A conformal image of the disc, of degree 4

The region is the image of |z| < 1 under f = z + z²/2 + z³/3 + 3z⁴/16. Bound the lowest eigenvalue λ of the continuum −∇² with a hard wall.

Bounds are rounded outwards (lower ones down, upper ones up). Gaps and percentages come from the printed bounds.

Here f′ = 1 + z + z² + 3z³/4. As (1 − z)f′ = 1 − z³/4 − 3z⁴/4 has a positive real part, f is close-to-convex and so one-to-one (Kaplan). Pulled back to the disc, with z = r exp(iθ), the problem is −∇²ψ = λ|f′|²ψ. The area is π(1 + 1/2 + 1/3 + 9/64) ≤ 1.97396π, so with j = 2.4048255…, Faber–Krahn gives λ ≥ j²/1.97396 ≥ 2.929. The trial state 1 − r² gives λ ≤ 1/(1/6 + 1/24 + 1/60 + 3/640) ≤ 4.354. The torsion function solves −∇²w₁ = |f′|² term by term:

source | term of w₁ | ∫source×w₁/π
1 | (1 − r²)/4 | 249/1280
r² | (1 − r⁴)/16 | 351/5120
r⁴ | (1 − r⁶)/36 | 0.035470
9r⁶/16 | 9(1 − r⁸)/1024 | 0.012253
2r × cos θ | (r − r³)/4 × cos θ | 23/320
2r³ × cos θ | (r − r⁵)/12 × cos θ | 107/2880
3r⁵/2 × cos θ | (r − r⁷)/32 × cos θ | 0.017094
2r² × cos 2θ | (r² − r⁴)/6 × cos 2θ | 29/1440
3r⁴/2 × cos 2θ | 3(r² − r⁶)/64 × cos 2θ | 47/5120
3r³/2 × cos 3θ | 3(r³ − r⁵)/32 × cos 3θ | 9/2560

The last column adds up to m₁ ≤ 0.46977. The disc with the same torsional rigidity πm₁ has a lower level (Kohler-Jobin), so λ ≥ j²/√(8m₁) ≥ 2.9831. Iterate −∇²wₙ₊₁ = |f′|²wₙ exactly, with mₙ = ∫|f′|²wₙ/π and m₀ = area/π. Then wₙ has the energy m₂ₙ₋₁/m₂ₙ, an upper bound, and the variance m₂ₙ₋₂/m₂ₙ − (m₂ₙ₋₁/m₂ₙ)². From below, Payne–Rayner's (∫ψ)² ≥ (4π/λ)∫ψ² gives λ²ⁿ⁺¹ ≥ 4/m₂ₙ, and Temple can use λ₂ ≥ 5.85, twice Faber–Krahn's bound (Krahn–Szegő).

n | m₂ₙ₋₁ | m₂ₙ | variance | Payne–Rayner | Temple | upper | Temple's gap/upper | time so far
1 | 0.4697658 | 0.1503437 | 3.366 | 2.9853 | 1.889 | 3.125 | 40% | 2 ms
2 | 0.04968876 | 0.01650903 | 0.048 | 2.9982 | 2.992 | 3.0098 | 0.59% | 8 ms
3 | 0.005490435 | 0.001826306 | 0.0017 | 3.0006 | 3.00570 | 3.006307 | 0.020% | 30 ms

The best mixtures of the first two, three and four iterates put λ in [2.9986, 3.0068], [3.006140, 3.006169] and [3.006165, 3.006166]. Against the last upper bound, Faber–Krahn is 2.6% too low, and Kohler-Jobin 0.77%.